Anisotropic chiral Rabi model with a Kerr term: bounds on ⟨a†a⟩

A doublet (σz = ±1, σ₊ = σ₋† = |↑⟩⟨↓|) couples to untruncated oscillators a and b. In units of a's quantum,
H = a†a + b†b + 2.5σz + 0.02a†²a² + 0.6(aσ₊ + a†σ₋) + 0.8(b†σ₊ + bσ₋).
Enclose ⟨a†a⟩ in the lowest of the states that H connects to |0,0,↓⟩ (no quanta in a, none in b).

Bounds are rounded outwards (lower ones down, upper ones up), and pivots are rounded down. Widths come from the printed numbers.

aσ₊ annihilates |0,0,↓⟩, and b†σ₊ and a†σ₋ alternately generate |0,0,↓⟩, |0,1,↑⟩, |1,1,↓⟩, |1,2,↑⟩, |2,2,↓⟩, …. In this chain d(n) = ⟨n|H|n⟩ and β(n) = ⟨n−1|H|n⟩², counting sites from 0.
|j,j,↓⟩: d(2j) = j + j − 2.5 + 0.02j(j−1) = 0.02j² + 1.98j − 2.5, β(2j) = 0.36j.
|j,j+1,↑⟩: d(2j+1) = j + (j+1) + 2.5 + 0.02j(j−1) = 0.02j² + 1.98j + 3.5, β(2j+1) = 0.64(j+1).
Thus d = −2.5, 3.5, −0.5, 5.5, 1.54, 7.54, 3.62, 9.62, … and β = 0, 0.64, 0.36, 1.28, 0.72, 1.92, 1.08, 2.56, ….

The lowest state is a trial state for H + εa†a, whose lowest level therefore obeys E(ε) ≤ E(0) + ε⟨a†a⟩. So E(0) is needed from above, and E(±ε) from below. The state ψ = (200, −27, 8, −1) has Σψ² = 40794 and Σdψ² = −100000 + 2551.5 − 32 + 5.5 = −97475, and the links subtract 2(5400√0.64 + 216√0.36 + 8√1.28) ≥ 8917.3, so ⟨H⟩ ≤ (−97475 − 8917.3)/40794 ≤ −2.608. Its own value of a†a, (64 + 1)/40794 ≈ 0.00159, is no bound.

For ε = 0.05, d(2j) = 0.02j² + 2.03j − 2.5 and d(2j+1) = 0.02j² + 2.03j + 3.5. For any weight q > 0, a link can lower the energy by at most qψ(n)² + (β/q)ψ(n−1)², by a completed square. So H ≥ diag R, with R(n) = d(n) − q(n) − β(n+1)/q(n+1) and q(0) = 0. The weights q(2j) = 1.6j and q(2j+1) = 1.6(j+1) give
R(2j) = 0.02j² + 2.03j − 2.5 − 1.6j − 0.4 = 0.02j² + 0.43j − 2.9,
R(2j+1) = 0.02j² + 2.03j + 3.5 − 1.6(j+1) − 0.225 = 0.02j² + 0.43j + 1.675.
Beyond site 3, R(n) ≥ R(4) = −1.96 ≥ x = −2.6081, so there the pivots of H − x, eliminated inwards by p(n) = d(n) − x − β(n+1)/p(n+1), are at least q(n). From q(4) = 3.2, rounding down:
p(3): 8.1581 − 0.72/3.2 → 7.9331
p(2): 2.1581 − 1.28/7.9331 → 1.9967
p(1): 6.1081 − 0.36/1.9967 → 5.9278
p(0): 0.1081 − 0.64/5.9278 → 0.0001
All are positive, so E(0.05) ≥ −2.6081.

For ε = −0.05, d(2j) = 0.02j² + 1.93j − 2.5 and d(2j+1) = 0.02j² + 1.93j + 3.5. The same q gives R(2j) = 0.02j² + 0.33j − 2.9 and R(2j+1) = 0.02j² + 0.33j + 1.675. Beyond site 3, R(n) ≥ R(4) = −2.16 ≥ x = −2.6083, and from q(4) = 3.2:
p(3): 8.0583 − 0.72/3.2 → 7.8333
p(2): 2.0583 − 1.28/7.8333 → 1.8948
p(1): 6.1083 − 0.36/1.8948 → 5.9183
p(0): 0.1083 − 0.64/5.9183 → 0.0001
So E(−0.05) ≥ −2.6083.

Hence ⟨a†a⟩ ≥ (−2.6081 + 2.608)/0.05 = −0.002 (which is trivial) and ⟨a†a⟩ ≤ (−2.608 + 2.6083)/0.05 = 0.006. With more digits in the energies, and ⟨a†a⟩ ≈ 0.00174 as the scale:
last site kept | ε | lower | upper | width/⟨a†a⟩
1 | ±0.1 | −0.040 | 0.040 | 46
1 | ±0.01 | −0.40 | 0.40 | 460
1 | ±0.001 | −3.94 | 3.94 | 4529
3 | ±0.1 | 0.00157 | 0.00192 | 0.20
3 | ±0.01 | 0.0009 | 0.0026 | 0.98
3 | ±0.001 | −0.006 | 0.010 | 9.2
6 | ±0.1 | 0.00164 | 0.00184 | 0.11
6 | ±0.01 | 0.001727 | 0.001747 | 0.011
6 | ±0.001 | 0.0017357 | 0.0017385 | 0.0016

The curvature −E″(0) ≈ 0.0019 adds about 0.0019|ε| to the width at small ε, while errors in the energies are divided by |ε|. From the row with last site 6 and ε = ±0.001, 0.0017357 ≤ ⟨a†a⟩ ≤ 0.0017385.